Magnetization curves of an Ising model on the close-packed bilayer, with J₁, J₁′, J₂ and J₃′

The infinite close-packed bilayer consists of the integer points (x, y, z) with z = 0 or 1 and x − y ≡ z mod 3, with metric R² = x² + xy + y² + 2z². Each site has a spin σ = ±1, and H = Σ J σᵢσⱼ, counting each pair once, with couplings labelled by symmetry class.

class | R² | example | pairs per site
1 | 3 | (0,0,0) to (1,1,0), Δz = 0 | 3
1′ | 3 | (0,0,0) to (1,0,1), Δz = ±1 | 3/2
2 | 6 | (0,0,0) to (0,2,1) | 3/2
3′ | 9 | (0,0,0) to (2,1,1), Δz = ±1 | 3

Bound the least energy per site E₀ at each magnetization M from 0 to 1/3, for (J₁, J₁′, J₂, J₃′) = (10, 7, 4, 3).

With spatial averages M = ⟨σ⟩ and C = ⟨σᵢσⱼ⟩, the energy per site is E = 3J₁C₁ + (3/2)J₁′C₁′ + (3/2)J₂C₂ + 3J₃′C₃′. An inequality that holds in every state of a small cluster can be averaged over all the cluster's symmetry images. That makes it a linear constraint on these moments in any configuration, periodic or not. Below, a, b, c, … are the values on a cluster's sites, in order, and brackets give the classes of their pairs. Coexisting domains of two structures attain the chord between their points (M, E). Kanamori's method proves a chord to be E₀ by writing E minus the chord as a sum of nonnegative terms.

For (10, 7, 4, 3), E = 30C₁ + (21/2)C₁′ + 6C₂ + 9C₃′. A search of periodic cells suggests these structures, with moments (M, C₁, C₁′, C₂, C₃′):
I: σ = −1 only where 3x + z ≡ 0, 4, 7 mod 9 (6-site cell); (0, −1/3, −1/9, −1/9, −1/9); E = −77/6
II: σ = −1 only where x + y + 4z ≡ 0, 2, 5 mod 8 (16-site cell); (1/4, −1/3, 1/6, −1/6, 0); E = −37/4
III: σ = −1 only where y ≡ 0 mod 3 (6-site cell); (1/3, −1/3, 1/9, 1/9, 1/9); E = −43/6

On the equilateral triangle a (0,0,0), b (1,1,0), c (−1,2,0) [all pairs in class 1], ⟨(a+b+c)²⟩ = 3 + 6C₁ ≥ 1, as the sum is odd, so L₁ = 1 + 3C₁ ≥ 0.
On the 9-site cluster a (2,−1,0), b (0,0,0), c (−2,1,0), d (1,1,0), e (−1,2,0), f (0,3,0), g (1,0,1), k (−1,1,1), l (0,2,1), add these lines, whose means follow the arrows:
  −(a + b + c + d + e + f) − 2(g + k + l) → −12M
  2(gk + gl + kl) + ab + ad + bc + bd + be + ce + de + df + ef → 15C₁
  ag + bg + bk + ck + dg + dl + ek + el + fl → 9C₁′
  bl + dk + eg → 3C₂
  ak + al + cg + cl + fg + fk → 6C₃′
Over 2⁹ states the least sum is −7, so L₂ = 7 − 12M + 15C₁ + 9C₁′ + 3C₂ + 6C₃′ ≥ 0.
On a (2,−1,0), b (0,0,0), c (−2,1,0), d (1,1,0), e (−1,2,0), f (0,3,0), g (0,−1,1), k (1,0,1), l (−1,1,1), m (2,1,1), o (0,2,1), p (−2,3,1), add:
  −(a + b + c + d + e + f + g + k + l + m + o + p) → −12M
  2(ab + ad + bc + bd + be + ce + de + df + ef + gk + gl + kl + km + ko + lo + lp + mo + op) → 36C₁
  ak + bg + bk + bl + cl + dk + dm + do + el + eo + ep + fo → 12C₁′
  2(bo + dl + ek) + ag + am + cg + cp + fm + fp → 12C₂
  al + ao + bm + bp + ck + co + dg + dp + eg + em + fk + fl → 12C₃′
Over 2¹² states the least sum is −16, so L₃ = 4 − 3M + 9C₁ + 3C₁′ + 3C₂ + 3C₃′ ≥ 0.
On a (1,−2,0), b (2,−1,0), c (0,0,0), d (3,0,0), e (1,1,0), f (4,1,0), g (−1,2,0), k (2,2,0), l (0,3,0), m (−2,4,0), o (3,−1,1), p (1,0,1), r (−1,1,1), s (2,1,1), t (0,2,1), u (1,3,1), add:
  −2(a + b + c + d + e + f + g + k + l + m) − 4(o + p + r + s + t + u) → −44M
  6(ps + pt + st) + 5(bc + dk + gl) + 4(op + os + pr + rt + su + tu) + 2(ab + ac + be + ce + de + df + eg + ek + el + fk + gm + lm) + bd + cg + kl → 84C₁
  4(ep + es + et) + 2(bo + cr + do + gr + ku + lu) + bp + cp + ds + gt + ks + lt → 30C₁′
  2(ap + bs + ct + dp + eo + er + eu + fs + gp + kt + ls + mt) → 24C₂
  3(bt + cs + dt + gs + kp + lp) + 2(ao + ar + br + co + du + fo + fu + gu + ko + lr + mr + mu) → 42C₃′
  2(ot + pu + rs) − (bg + bk + cd + cl + dl + gk) → 0, in a further class 3, with R² = 9
  2(or + ou + ru) − 2(bl + ck + dg) → 0, in a further class 4, with R² = 12
Over 2¹⁶ states the least sum is −40, so L₄ = 20 − 22M + 42C₁ + 15C₁′ + 12C₂ + 21C₃′ ≥ 0.
On a cluster of 16 sites, optimized weights (not listed), checked on all 2¹⁶ states, give L₅ = 20 − 30M + 41C₁ + 22C₁′ + 13C₂ + 18C₃′ ≥ 0.
Chord I–II is not proved: E − ((43/3)M − 1225/94) = (150/47)L₁ + (61/282)L₂ + (2/47)L₃ + (11/141)L₄ + (31/94)L₅ ≥ 0 falls 28/141 short, at moments (6/47, −1/3, 11/141, −25/141, −5/47) for which no structure was found.
On the tetrahedron a (0,0,0), b (1,0,1), c (2,1,1), d (0,2,1) [bc, bd, cd in class 1; ab in 1′; ad in 2; ac in 3′], ⟨(a+b+c+d−1)²⟩ = 5 − 8M + 6C₁ + 2C₁′ + 2C₂ + 2C₃′ ≥ 1, so L₆ = 2 − 4M + 3C₁ + C₁′ + C₂ + C₃′ ≥ 0.
On the regular tetrahedron a (2,−1,0), b (0,0,0), c (1,1,0), d (1,0,1) [ab, ac, bc in 1; ad, bd, cd in 1′], ⟨(a+b+c−d−1)²⟩ = 5 − 4M + 6C₁ − 6C₁′ ≥ 1, so L₇ = 2 − 2M + 3C₁ − 3C₁′ ≥ 0.
Chord II–III is exact, as E − (25M − 31/2) = (3/2)L₁ + L₂ + 3L₆ + (1/2)L₇ ≥ 0.

A linear program at fixed M also bounds E₀, starting from the range that the one-site moment leaves each term alone (Fréchet's inequalities). The table gives its bound at the M of I, II and III as larger clusters are admitted, and the worst gap there, relative to the 40/3 by which III beats a random arrangement with the same M, which has E = 37/6.

M | 0 | 1/4 | 1/3 | gap
each term alone (Fréchet) | −111/2 | −111/4 | −37/2 | 320%
plus L on ≤ 3 sites | −71/2 | −91/4 | −37/2 | 170%
plus L on ≤ 4 sites | −47/2 | −55/4 | −21/2 | 80%
plus L on ≤ 9 sites | −31/2 | −37/4 | −43/6 | 20%
plus L on ≤ 12 sites | −27/2 | −37/4 | −43/6 | 5.0%
plus L on ≤ 16 sites | −129/10 | −37/4 | −43/6 | 0.50%

The searches whose results were kept took 3 s.